11 particles with the Coulomb repulsion 1/r in a periodic 3D cell

11 identical classical particles lie in a periodic cell of volume 11, which is the primitive cell of an fcc lattice. They and their images interact by v(r) = 1/r, in a uniform neutralizing background. Enclose e₀, the least value of the energy per particle e.

Bounds, including those on the frustration, are rounded outwards (lower ones down, upper ones up). Gaps come from the printed bounds.

The edges are 2.496, 2.496, 2.496, and the wave exp(2πik·x) with indices (n₁ n₂ n₃) has k² = q/12.463, where q = 3n₁² + 3n₂² + 3n₃² − 2n₁n₂ − 2n₁n₃ − 2n₂n₃. Take Ewald's split v = s + w with s = erfc(√π r)/r, and let a hat denote the Fourier transform. Then e = b + ½ Σ s(r) + ½ Σ m ŵ(k). The first sum is over a particle's partners and images, averaged over particles, and the second over k ≠ 0, with m = |Σ exp(2πik·x)|²/121. The constant is b = [−ŝ(0) − w(0)]/2 = −1.5. Both sums are nonnegative, and a particle's own images give 9.41×10⁻¹⁰, so e₀ ≥ −1.5000.

A Bravais lattice fits if its reciprocal basis has integer indices with determinant ±11. The best found are:
basis | q | first three r (partners) | ½ Σ s | ½ Σ m ŵ | e, at most
(1 0 2) (1 −1 −1) (2 3 2) | 11, 11, 19 | 0.879 (2), 1.088 (2), 1.135 (2) | 0.0454 | 0.0504 | −1.4042
(1 1 2) (2 0 −1) (1 2 −1) | 8, 19, 20 | 0.936 (2), 0.963 (2), 0.989 (2) | 0.05150 | 0.07421 | −1.3742
(1 2 1) (1 0 2) (2 −1 −1) | 8, 11, 24 | 0.753 (2), 1.064 (2), 1.304 (8) | 0.0893 | 0.0929 | −1.317
(1 −1 0) (1 0 2) (3 3 1) | 8, 11, 27 | 0.681 (2), 1.179 (2), 1.323 (2) | 0.13434 | 0.11170 | −1.253
The best of 304 numerical descents is lower by 0.0180. A particle's nearest partners average 1.09 at 0.97–0.99, 2 at 1.01–1.03, 3.27 at 1.05–1.09, 1.09 at 1.10–1.11, 0.55 at 1.13–1.14 and 0.55 at 1.22–1.23, and its verified energy gives e₀ ≤ −1.4222.

Following Delsarte and Yudin, move a function g(x) = Σ g_k cos(2πk·x)/11 from the first sum to the second. Both stay nonnegative if g lies below s summed over images and g_k ≥ −ŵ(k), and the bound rises by [g₀ − g(0)]/2. Linear programs find g, and Taylor bounds on boxes prove the inequality. Gaps are relative to the 0.0778 between b and the upper bound. Unused waves have g_k = 0, so their ½ Σ m ŵ is dropped, which is listed for the best trial on the same scale. The relaxed (dual) optimum can give an unused wave an impossible m ≤ −0.002, and the first with k² < 5.5 is named.
q up to | waves | lower bound | gap | dropped | violated | seconds
4 | 14 | −1.4790 | 73% | 54% | m(2 1 1) = −0.17 | 0.1
8 | 26 | −1.4709 | 63% | 50% | m(3 3 2) = −0.15 | 0.09
12 | 58 | −1.4518 | 38% | 14% | m(3 3 2) = −0.17 | 0.1
27 | 168 | −1.4354 | 17% | under 0.1% | m(4 3 2) = −0.099 | 0.3
44 | 330 | −1.4335 | 15% | under 0.1% | m(5 3 3) = −0.032 | 0.5
59 | 530 | −1.4334 | 14% | under 0.1% | m(5 4 1) = −0.036 | 0.5
So −1.4334 ≤ e₀ ≤ −1.4222.

Some waves of the best certificate, with m averaged over those related by symmetry (uncertified; 0 means zero within the solvers' tolerance):
indices | number | q | k | ŵ | ŵ + g_k | m, relaxed | m, trial
(1 1 1) | 8 | 3 | 0.491 | 0.621 | 0.614 | 0 | 0.0001
(1 1 0) | 6 | 4 | 0.567 | 0.362 | 0.344 | 0 | 0.0002
(2 1 1) | 12 | 8 | 0.801 | 0.0660 | 0.0383 | 0 | 0.0078
(2 2 1) | 24 | 11 | 0.939 | 0.0225 | 0 | 0.012 | 0.10
(2 2 2) | 8 | 12 | 0.981 | 0.0161 | 0 | 0.32 | 0.018
(2 2 0) | 6 | 16 | 1.133 | 0.00439 | 0 | 0.48 | 0.35
(3 2 2) | 24 | 19 | 1.235 | 0.00174 | 0 | 0.21 | 0.20
(3 2 1) | 24 | 20 | 1.267 | 0.00128 | 0 | 0.097 | 0.11
(3 3 2) | 24 | 24 | 1.388 | 0.000390 | 0.00044 | 0 | 0.062
Over all waves, and from unrounded values, the trial's ½ Σ (ŵ + g_k) m is 38% of the gap, with 16% from (2 1 1), and its pairs' s − g is the rest.

The infinite bcc crystal has e = −1.44423. This cell provably frustrates it, by between 0.010 and 0.023 per particle.